A donor with mass ratio 0.25, m = 1, odd in z: a moment bootstrap for the energy, and which identities to add

An electron moves at distance r from a charge 1 fixed at the origin, and at distance ρ from the z axis. Its mass is 0.25 along z and 1 across, so throughout, the z terms of ∇² and of products of gradients are divided by 0.25. E is the lowest level with angular momentum 1 about the z axis that is odd in z. In the crystal's effective atomic units
  H = −∇²/2 + V, with V = −1/r.
A large variational calculation gives E ≈ −0.0279281 (computed), and the continuum for this symmetry starts at 0. The task is to prove a lower bound without a basis set.

The configurations are 0 ≤ ρ ≤ r. The lowest state is unique and has no nodes beyond those that its symmetry forces, so it is χ times a function of r and ρ, where χ = (x + iy)z. As ∇²χ = 0, ∇²(χf) = χΔf, where Δf = ∇²f + 2∇χ·∇f/χ. Then
  |∇r|² = 4 − 3ρ²/r², |∇ρ|² = 1, ∇r·∇ρ = ρ/r, Δr = 12/r + 3ρ²/r³, Δρ = 3/ρ.

Let ψ be the lowest state, ⟨X⟩ the mean of X with weight |ψ|², and g = ∇ ln(ψ/χ). For any function f, ⟨f(H − E)⟩ = 0, which after integrating by parts reads
  ⟨f|g|²/2 + f(V − E) − Δf/4⟩ = 0.
For any vector field Y, integrating by parts gives
  ⟨Y·g + div Y/2⟩ = 0,
where div includes the weight |χ|², so that div(h∇v) = ∇h·∇v + hΔv. Here Y and ∇f must stay bounded near the charges, have no jumps, and grow at most like a power, so that no boundary term is left. The bootstrap keeps a few of these identities, forgets that they come from a wave function, and allows any probability distribution of the configuration and of g that satisfies them. The bound is the lowest energy of any allowed distribution. An identity that this distribution already satisfies can't improve it alone. One that it violates may not either, if other distributions tie with it. To prove a bound, add the identities with multipliers, so that f and Y become sums, and κ multiplies the virial theorem, ⟨|g|²/2 − V′/2⟩ = 0, where V′ is the derivative of V with respect to a dilation, which multiplies each term by its degree in length. Completing the square in g gives
  ⟨f(V − E) − κV′/2 − Δf/4 + div Y/2 − |Y|²/(2(f + κ))⟩ ≤ 0, provided that f ≥ 0 and f + κ ≥ 0.
So if the function in these brackets is nowhere negative with E₀ in place of E, then (E − E₀)⟨f⟩ ≥ 0, and E ≥ E₀. “Proved” means that this was verified rigorously for all configurations by Bernstein subdivision. Proved bounds are rounded down, and the gaps and their percentages come from the bounds and E as printed. Limits are for ε → 0⁺, and a vanishing probability can still add to a mean that is large there. The distributions are rounded, so they meet even the kept identities only to within about 3% of their terms.

Each round scans a list of 17 simple identities for single additions, taking each f with its matching Y. It also looks for groups, by adding all the identities up to some degree and, if they gain, dropping the least useful in turn. It sets aside additions that gain too little, are numerically doubtful, or would bring more than 6 new identities or 17 in all. Of the rest it keeps the one with the largest estimate of ln(old gap/new gap)/(n + 1), even if another has a better bound. Here n is the number of identities added, and the gap is to the computed E. Any other additions shown are picked afterwards, and only if their bounds are worse and don't nearly tie. The tests on the distributions also come afterwards, and play no part in the choice.

Start with (1) and (2):
  (1) f = 1: ⟨|g|²⟩/2 − ⟨1/r⟩ − E = 0.
  (2) Y = ∇r: ⟨∇r·g⟩ + 6⟨1/r⟩ + 3⟨ρ²/r³⟩/2 = 0.
With f = 1 and Y = 0.167∇r, E ≥ −0.056 is proved, which leaves a gap of 0.028 to the computed E.
The allowed distribution with the lowest energy is about this one (computed), which no wave function has:
  probability 1 at r = 20, ρ = 0 (along the axis), with g = −0.167∇r
  probability 0.061ε at r = ε, ρ = 0 (at the origin, along the axis), with g = −0.167∇r

Round 1. Some of the candidate identities, tested on this distribution with E = −0.056:
  (3) f = ρ²: ⟨ρ²|g|²⟩/2 − 2 − ⟨ρ²/r⟩ − E⟨ρ²⟩ = 0.
    Here the left side is 0 − 2.00 + 0 + 0 ≈ −2.00.
  (4) Y = ρ²∇r: ⟨ρ²∇r·g⟩ + 7⟨ρ²/r⟩ + 3⟨ρ⁴/r³⟩/2 = 0.
    Here the left side is 0 + 0 + 0 ≈ 0.00.
  (5) f = r: ⟨r|g|²⟩/2 − 3⟨1/r⟩ − 3⟨ρ²/r³⟩/4 − 1 − E⟨r⟩ = 0.
    Here the left side is 1.12 − 0.33 + 0 − 1.00 + 1.12 ≈ 0.91.
  (6) Y = r∇r: ⟨r∇r·g⟩ + 8 = 0.
    Here the left side is −13.4 + 8.0 ≈ −5.4.
  (7) Y = ρ∇ρ: ⟨ρ∇ρ·g⟩ + 2 = 0.
    Here the left side is 0 + 2.00 ≈ 2.00.
  (8) The virial theorem, from ⟨[H, G]⟩ = 0 for the generator G of dilations: ⟨|g|²⟩/2 − ⟨1/r⟩/2 = 0.
    Here the left side is 0.0558 − 0.0555 ≈ 0.0003.
Adding identities to those kept so far would give (computed):
  (3) and (4): no gain (meaning under about 1% of what is left to gain)
  (5) and (6): no gain
  (5) and (7): E ≥ −0.0448
  (8): no gain
Keep (5) and (7). Leaving one of them out would give, for example (computed):
  (5) alone: no gain
With f = 1 + 0.1r and Y = 0.32∇r + 0.028ρ∇ρ, E ≥ −0.0452 is proved, which leaves a gap of 0.017.
The allowed distribution with the lowest energy is about this one (computed), which no wave function has:
  probability 0.82 at r = 7.8, ρ = 0 (along the axis), with g = −0.18∇r
  probability 0.18 at r = 39, ρ = 39 (perpendicular to the axis), with g = −0.065∇r − 0.223∇ρ

Round 2. Some of the candidate identities, tested on this distribution with E = −0.0452:
  (8) as above.
    Here the left side is 0.0606 − 0.0549 ≈ 0.0057.
  (3) as above.
    Here the left side is 11.4 − 2.0 − 7.0 + 12.4 ≈ 14.8.
  (4) as above.
    Here the left side is −78.8 + 49.1 + 10.5 ≈ −19.2.
Adding identities to those kept so far would give (computed):
  (8): E ≥ −0.0433
  (3) and (4): E ≥ −0.0317
Keep (3) and (4). Leaving one of them out would give, for example (computed):
  (3) alone: E ≥ −0.0325
With f = 1 + 0.0036ρ² and Y = (0.1667 + 0.00006ρ²)∇r + 0.0155ρ∇ρ, E ≥ −0.0318 is proved, which leaves a gap of 0.0039.
The allowed distribution with the lowest energy is about this one (computed), which no wave function has:
  probability 0.781 at r = 20, ρ = 13 (at 41° to the axis), with g = −0.11∇r − 0.125∇ρ
  probability 0.19 at r = 7.6, ρ = 0 (along the axis), with g = −0.167∇r
  probability 0.029 at r = 5, ρ = 0 (along the axis), with g = −0.167∇r
  probability 0.33ε at r = 1/ε, ρ = 0 (far away, along the axis), with g = −0.167∇r

Round 3. Some of the candidate identities, tested on this distribution with E = −0.0318:
  (8) as above.
    Here the left side is 0.0382 − 0.0349 ≈ 0.0033.
  (9) f = r²: ⟨r²|g|²⟩/2 − 8 − ⟨r⟩ − E⟨r²⟩ = 0.
    Here the left side tends to +∞.
  (10) Y = r²∇r: ⟨r²∇r·g⟩ + 10⟨r⟩ − 3⟨ρ²/r⟩/2 = 0.
    Here the left side tends to −∞.
  (6) as above.
    Here the left side is −7.25 + 8.00 ≈ 0.75.
Adding identities to those kept so far would give (computed):
  (8): E ≥ −0.0315
  (9) and (10): E ≥ −0.0314
  (6): E ≥ −0.0303
Keep (6). With f = 1 + 0.57r + 0.01ρ² and Y = (0.504 + 0.07r + 0.0003ρ²)∇r + 0.115ρ∇ρ, E ≥ −0.0304 is proved, which leaves a gap of 0.0025.
One more round was tried, but did not end in a better proved bound.

With 7 identities, the gap is 8.8% of the first one, and 8.9% of the binding energy.